When do the charges 1 and −1 bind the state (0,4,0)?

An electron in ℝ³ has H = −½Δ − 1/r_A + 1/r_B in atomic units, with A and B fixed R apart. In ξ = (r_A+r_B)/R and η = (r_B−r_A)/R, that state has axial angular momentum m = 0, no node in ξ and 4 nodes in η. We enclose the critical distance R* beyond which its energy E is negative.

Bounds are rounded outwards (lower ones down, upper ones up). Gaps and percentages come from the printed bounds, and the last table's shares are rounded down.

Far apart it is A's n = 5 parabolic state with n₁ = 0 and n₂ = 4, and E ≈ −1/50 + 1/R + 30/R², whose first two terms cancel at R = 50. By scaling, a level once bound stays so as R grows. At zero energy, 2r_Ar_B·H splits into X = −∂(ξ²−1)∂ and Y = −∂(1−η²)∂ − 2Rη. X is the hyperbolic plane's Laplacian, with the spectrum [¼, ∞). So there are infinitely many levels with 4 η nodes if Y's fifth eigenvalue β is under −¼, and none otherwise.
On series Σ (2l+1)uₗPₗ(η) of Legendre polynomials, Y has the form Σ [(2l+1)(l²+l−2R)uₗ² + 2R(l+1)(uₗ−uₗ₊₁)²]. Dropping squares lowers every eigenvalue, setting coefficients to zero raises it, and the negative pivots of Gaussian elimination count a form's negative eigenvalues. Forms are shown rounded, but their pivots come from the exact ones.

Take R = 62, and drop the squares that reach l ≥ 12. Y + 0.25 leaves a tail ≥ 32.2 and this matrix:
l | diagonal | to l+1 | pivot
0 | 0.25 | −124 | 0.250
1 | 6.75 | −248 | −61497
2 | 31.25 | −372 | 32.3
3 | 85.75 | −496 | −4205
4 | 182.3 | −620 | 241
5 | 332.8 | −744 | −1264
6 | 549.3 | −868 | 987
7 | 843.8 | −992 | 80.6
8 | 1228 | −1116 | −10987
9 | 1715 | −1240 | 1828
10 | 2315 | −1364 | 1474
11 | 1554 | – | 292
With 4 negative pivots, β ≥ −0.25, so R* ≥ 62.

Take R = 75, and zero the coefficients with l ≥ 12. Y + 0.25 leaves this matrix:
l | diagonal | to l+1 | pivot
0 | 0.25 | −150 | 0.250
1 | 6.75 | −300 | −89993
2 | 31.25 | −450 | 32.3
3 | 85.75 | −600 | −6193
4 | 182.3 | −750 | 240
5 | 332.8 | −900 | −2007
6 | 549.3 | −1050 | 953
7 | 843.8 | −1200 | −313
8 | 1228 | −1350 | 5823
9 | 1715 | −1500 | 1402
10 | 2315 | −1650 | 710
11 | 3042 | – | −792
With 5 negative pivots, β < −0.25, so R* < 75.

With R tuned, longer cuts close in on R*:
Legendre terms | R* ≥ | R* < | gap/R* | time
6 | 28.1 | none | – | 3 ms
8 | 38.7 | none | – | 3 ms
10 | 55 | 123 | 98% | 4 ms
12 | 64.5 | 73.1 | 12% | 4 ms
14 | 68.96 | 69.57 | 0.88% | 5 ms
16 | 69.4220 | 69.4299 | 0.011% | 5 ms
18 | 69.428359 | 69.428391 | 4.6×10⁻⁵% | 6 ms
The estimate 50 was 28% too small. Only the dipole moment matters, so for any pair ±q its critical value is between 176.4 and 176.5 debye, at 2.541746 debye to the atomic unit.

Past 69.4, separation at E < 0 encloses the energy:
R | E | share of −1/50, at least | large-R series
76 | [−0.00107, −0.00106] | 5.3% | −0.00165
90 | [−0.00440, −0.00439] | 21% | −0.00519
110 | [−0.00788, −0.00787] | 39% | −0.00843
140 | [−0.0111, −0.0110] | 55% | −0.0113
210 | [−0.0145, −0.0144] | 72% | −0.0146
350 | [−0.0169, −0.0168] | 84% | −0.0169